Finite-size gap criteria for a 4-state chain with a matrix-product ground state

On an infinite chain with the states |0⟩, |1⟩, |2⟩, |3⟩, Ω has amplitudes ⋯A(s₁)A(s₂)⋯, where
A(0) = [[2,−1], [−2,0]]
A(1) = [[2,1], [1,0]]
A(2) = [[2,1], [−2,−2]]
A(3) = [[1,2], [2,−1]]
In H = Σhᵢ, each h projects 2 adjacent sites on the kernel of their density matrix in Ω. Bound the bulk gap Δ.

All bounds are rounded outwards (lower ones down, upper ones up). The percentage width comes from the printed bounds, as does the percentage after “at least”, which is rounded down.

The entries of A(s₁)A(s₂) give the 2-site states that occur in Ω:
(1,1): 6|00⟩ + 3|01⟩ + 6|02⟩ + 2|10⟩ + 5|11⟩ + 2|12⟩ + 4|13⟩ + 2|20⟩ + 5|21⟩ + 2|22⟩ + 4|23⟩ − 2|30⟩ + 4|31⟩ − 2|32⟩ + 5|33⟩
(1,2): −2|00⟩ + 2|01⟩ + 4|02⟩ + 5|03⟩ − 2|10⟩ + 2|11⟩ + 3|13⟩ − 2|20⟩ + 2|21⟩ + 3|23⟩ − |30⟩ + |31⟩ − 3|32⟩
(2,1): −4|00⟩ − 4|01⟩ − 4|02⟩ − 2|03⟩ + 2|10⟩ + 2|11⟩ + 2|12⟩ + |13⟩ − 6|21⟩ − 6|23⟩ + 6|30⟩ + 3|31⟩ + 6|32⟩
(2,2): 2|00⟩ − 2|01⟩ − 2|02⟩ − 4|03⟩ − |10⟩ + |11⟩ + |12⟩ + 2|13⟩ + 2|20⟩ − 2|21⟩ + 2|22⟩ − 2|23⟩ − 2|30⟩ + 2|31⟩ + 4|32⟩ + 5|33⟩
They span 4 of 16 dimensions. Products of length 1 span all 2×2 matrices and 2 sites have exactly 4 zero-energy states. So on any longer stretch those differ only by their end indices, and Ω is the infinite chain's only one. The range of h is the orthogonal complement, spanned by these vectors:
|22⟩ − |23⟩ − |32⟩
|01⟩ − |02⟩ + |11⟩ − |12⟩
|02⟩ − |03⟩ − |10⟩ − |12⟩ + |30⟩
|01⟩ + |03⟩ − |11⟩ + |12⟩ + |20⟩ + |32⟩
|01⟩ − |11⟩ − |21⟩ + |23⟩ + |30⟩ + |33⟩
|01⟩ + |13⟩ + |21⟩ − |22⟩ − |23⟩ − |31⟩ + |32⟩
|02⟩ + |10⟩ − |11⟩ + |13⟩ − |21⟩ + |22⟩ − |31⟩
|00⟩ + |01⟩ + |11⟩ − |20⟩ − |21⟩ − |23⟩ − |30⟩ − |33⟩
|00⟩ − |01⟩ + |12⟩ + |13⟩ − |20⟩ + |22⟩ − |31⟩ − |33⟩
|00⟩ + |03⟩ + |20⟩ − 2|21⟩ − |32⟩
|01⟩ − |03⟩ − |11⟩ + |13⟩ − |21⟩ + |23⟩ + |31⟩ − |33⟩
|00⟩ + |03⟩ + |10⟩ − 2|11⟩ − |12⟩ + |13⟩ − |20⟩ + |31⟩ + |32⟩

H² is H plus anticommutators, and only those of overlapping terms can be negative. Projectors obey {h₁,h₂} ≥ −c(h₁ + h₂), where c² is the largest eigenvalue x < 1 of h₁h₂. Its distinct blocks with such an x above 0:
On the 64 states connected to |000⟩ h₁ and h₂ have ranks 48 and 48; x = 0.782
So c ≤ 0.885: H² ≥ (1 − 2c)H has coefficient −0.77 and fails.

Finite-size criteria. Let εₘ be the least nonzero level of m consecutive terms. Here ε₄ ≥ 0.1038, so for weights wⱼ the translates of (Σwⱼhⱼ)² sum to at least ε₄(Σwⱼ)²H/4, by Cauchy–Schwarz. That sum counts the products of terms n apart with weight qₙ = Σwⱼwⱼ₊ₙ. Compared with q₁H², it lacks only products of commuting terms, which are ≥ 0, and h² = h bounds its excess.
Knabe's flat weights: w = (1, 1, 1, 1), q = (4, 3, 2, 1), so 3H² + H ≥ (4²/4)·0.1038H, which is empty unless ε₄ > 1/4.
Gosset and Mozgunov's j(m + 1 − j): w = (2, 3, 3, 2), q = (26, 21, 12, 4), so 21H² + 5H ≥ (10²/4)·0.1038H, which is empty unless ε₄ > 1/5.

The transfer map E(X) = ΣA(s)XA(s)ᵀ is [[13,4,4,7], [−4,−5,5,−4], [−4,5,−5,−4], [13,2,2,5]] on X₁₁,X₁₂,X₂₁,X₂₂. From (x + 10)(x − 16)(x² − 2x − 10) = 0 its top eigenvalue is λ = 16, with left eigenvector L = [[96,29], [29,40]] and right R = [[2,−1], [−1,2]]. The next in modulus is −10, so the correlation length is 2.13.

One site has density matrix [[1084,387,504,−282], [387,830,409,662], [504,409,548,208], [−282,662,208,962]]/3424. A single mode Σₓe^(ikx)(Oₓ − ⟨O⟩)Ω is orthogonal to Ω, so Δ is at most its energy f/S, where f and S are the Fourier sums over all x of ⟨O₀†HOₓ⟩ and of the connected Cₓ = ⟨O₀†Oₓ⟩. Cₓ and S come from unrounded values. The 9 best distinct bounds from the |s⟩⟨t|, with k the best multiple of π/2 or π/3 for each O:
O | ⟨O⟩ | C₀, C₁, C₂ | f | k | S | Δ ≤
|0⟩⟨0| | 271/856 | 0.216, 0.0424, 0.00285 | 0.2466 + 0.03133 cos k | 0 | 0.3120 | 0.891
|0⟩⟨1| | 0.113 | 0.230, −0.0137, 0.0171 | 0.2225 + 0.005742 cos k | π | 0.3646 | 0.595
|0⟩⟨2| | 63/428 | 0.138, −0.00487, 0.00623 | 0.1565 + 0.02747 cos k | π | 0.1840 | 0.702
|0⟩⟨3| | −0.0824 | 0.274, −0.0213, 0.0426 | 0.2745 + 0.00007562 cos k | π | 0.5166 | 0.532
|1⟩⟨0| | 0.113 | 0.304, −0.0137, 0.0171 | 0.390 + 0.00186 cos k | π | 0.439 | 0.885
|1⟩⟨2| | 0.119 | 0.146, −0.00202, 0.00571 | 0.196 + 0.0302 cos k | π | 0.179 | 0.927
|2⟩⟨3| | 13/214 | 0.277, −0.0422, 0.0263 | 0.416 + 0.0212 cos k | π | 0.495 | 0.798
|3⟩⟨0| | −0.0824 | 0.310, −0.0213, 0.0426 | 0.3076 + 0.02409 cos k | π | 0.5522 | 0.514
|3⟩⟨2| | 13/214 | 0.156, −0.0422, 0.0263 | 0.167 − 0.0115 cos k | π | 0.374 | 0.478
Optimizing a plane wave of one tensor B that replaces the A's on 1, 2, 3, 4 sites (12, 48, 192, 768 parameters, 3 s) gives Δ ≤ 0.0539, 0.0528, 0.0526, 0.0526 at k = π.

The lower bounds from each length follow, but no length makes a finite-size criterion positive. A semidefinite program also finds a γ for which H² − γH splits into positive m-term pieces and positive distant products, so Δ ≥ γ.
m | largest matrix | εₘ ≥ | unknowns in the program | γ | seconds
2 | 64 | 0.1154 | 78 | fails (≈ −0.068) | 0.03
3 | 256 | 0.1123 | 1830 | 0.0438 | 3
4 | 1024 | 0.1038 | – | not run | 0.9

So 0.0438 ≤ Δ ≤ 0.0526, a width of 17% of the upper bound. The level ε₄ exceeds Δ by at least 97%.

Multiplying A(2) by t and rebuilding h gives these brackets, from γ on 3 terms and B on 3 sites:
t | correlation length | Δ
1/3 | 2.04 | 0.0149 to 0.0205
1/2 | 2.04 | 0.0239 to 0.0310
1 | 2.13 | 0.0438 to 0.0526
2 | 2.82 | 0.0345 to 0.0395
3 | 4.11 | 0 to 0.0152
So t = 1 has a larger gap than t = 1/2, despite its longer correlation length.